Testing the largest local energy for a quadratic-plus-quartic potential in three dimensions

(a) A particle in three dimensions has H = −∇² + V with V = r⁴/4 + r²/2 (ħ²/2m = 1). E₀ is its lowest energy with angular momentum ℓ = 1. Writing ψ = rYf(r), with Y a spherical harmonic, makes f a radial function in 5 dimensions, with ∇²f = f″ + 4f′/r and weight r⁴. Let φ > 0 stand for f and have −φ′/φ = W, where W = −2r². Prove or refute the claim E₀ ≤ sup Hφ/φ.
(b) As in (a), with V = r⁴/4 + 2r² and W = r/2 − 4r².
(c) As in (a), with V = r⁴/4 + 9r² and W = −r² − r/2.

Bounds are rounded outwards (lower ones down, upper ones up). Gaps and percentages come from the rounded numbers as printed.

(a) The local energy is U = Hφ/φ = V + div W − W², where div W = W′ + 4W/r. Here
  div W = −12r and W² = 4r⁴
  U = −15r⁴/4 + r²/2 − 12r
  −U = r(r − 1)²(15r/4 + 15/2) + 43r²/4 + 9r/2 ≥ 0
so sup U ≤ 0. That would bound E₀ if φ were a trial state, but it is not normalizable.

The other half of Barta's inequality, E₀ ≥ inf U, holds for any other W too, and needs no decay. With W = ar, U = r⁴/4 + (1/2 − a²)r² + 5a, and inf U is largest near a = 1.23. For W = 4r/3,
  div W = 20/3 and W² = 16r²/9
  U = r⁴/4 − 23r²/18 + 20/3
  U − 5 = r⁴/4 − 23r²/18 + 5/3 = (1/4)(r² − 23/9)² + 11/324 ≥ 0
so E₀ ≥ 5. That exceeds 0, so the claim is false.

Upper bound. The state f = e^(−ar²/2) has ⟨rⁿ⁺²⟩/⟨rⁿ⟩ = (n + 5)/(2a), and kinetic energy 5a/2. So ⟨H⟩ = 5a/2 + 35/(16a²) + 5/(4a), which has a minimum near a = 1.34, and a = 3/2 gives E₀ ≤ 15/4 + 35/36 + 5/6 = 50/9 < 5.56.

So 5.00 ≤ E₀ ≤ 5.56, a gap of 10% of the height above the bottom of the well. Numerically (uncertified) E₀ ≈ 5.476. On the same scale the lower bound misses it by 8.7%, and the upper by 1.5%.

(b) Here
  div W = 5/2 − 24r and W² = 16r⁴ − 4r³ + r²/4
  U = −63r⁴/4 + 4r³ + 7r²/4 − 24r + 5/2
  5/2 − U = 63r⁴/4 − 4r³ − 7r²/4 + 24r = r(r − 1)²(63r/4 + 24) + 7r³/2 + 61r²/2 ≥ 0
so sup U ≤ 5/2 = 2.5. That would bound E₀ if φ were a trial state, but it is not normalizable.

With W = ar, U = r⁴/4 + (2 − a²)r² + 5a, and inf U is largest near a = 1.66. For W = 5r/3,
  div W = 25/3 and W² = 25r²/9
  U = r⁴/4 − 7r²/9 + 25/3
  U − 626/81 = r⁴/4 − 7r²/9 + 49/81 = (1/4)(r² − 14/9)² ≥ 0
so E₀ ≥ 626/81 > 7.72. That exceeds 5/2, so the claim is false.

Upper bound. The state f = e^(−ar²/2) has ⟨rⁿ⁺²⟩/⟨rⁿ⟩ = (n + 5)/(2a), and kinetic energy 5a/2. So ⟨H⟩ = 5a/2 + 35/(16a²) + 5/a, which has a minimum near a = 1.73, and a = 2 gives E₀ ≤ 5 + 35/64 + 5/2 = 515/64 < 8.05.

So 7.72 ≤ E₀ ≤ 8.05, a gap of 4.2% of the height above the bottom of the well. Numerically (uncertified) E₀ ≈ 7.938. On the same scale the lower bound misses it by 2.7%, and the upper by 1.4%.

(c) Here
  div W = −6r − 5/2 and W² = r⁴ + r³ + r²/4
  U = −3r⁴/4 − r³ + 35r²/4 − 6r − 5/2
  5/3 − U = 3r⁴/4 + r³ − 35r²/4 + 6r + 25/6 = r(r − 5/3)²(3r/4 + 7/2) + (5/6)(r − 67/30)² + 11/1080 ≥ 0
so sup U ≤ 5/3 < 1.6667. That would bound E₀ if φ were a trial state, but it is not normalizable.

With W = ar, U = r⁴/4 + (9 − a²)r² + 5a, and inf U is largest near a = 3.07. For W = 61r/20,
  div W = 61/4 and W² = 3721r²/400
  U = r⁴/4 − 121r²/400 + 61/4
  U − 545/36 = r⁴/4 − 121r²/400 + 1/9 = (1/4)(r² − 2/3)² + 37r²/1200 ≥ 0
so E₀ ≥ 545/36 > 15.1388. That exceeds 5/3, so the claim is false.

Upper bound. The state f = e^(−ar²/2) has ⟨rⁿ⁺²⟩/⟨rⁿ⟩ = (n + 5)/(2a), and kinetic energy 5a/2. So ⟨H⟩ = 5a/2 + 35/(16a²) + 45/(2a), which has a minimum near a = 3.09, and a = 3 gives E₀ ≤ 15/2 + 35/144 + 15/2 = 2195/144 < 15.2431.

So 15.1388 ≤ E₀ ≤ 15.2431, a gap of 0.68% of the height above the bottom of the well. Numerically (uncertified) E₀ ≈ 15.23518. On the same scale the lower bound misses it by 0.63%, and the upper by 0.052%.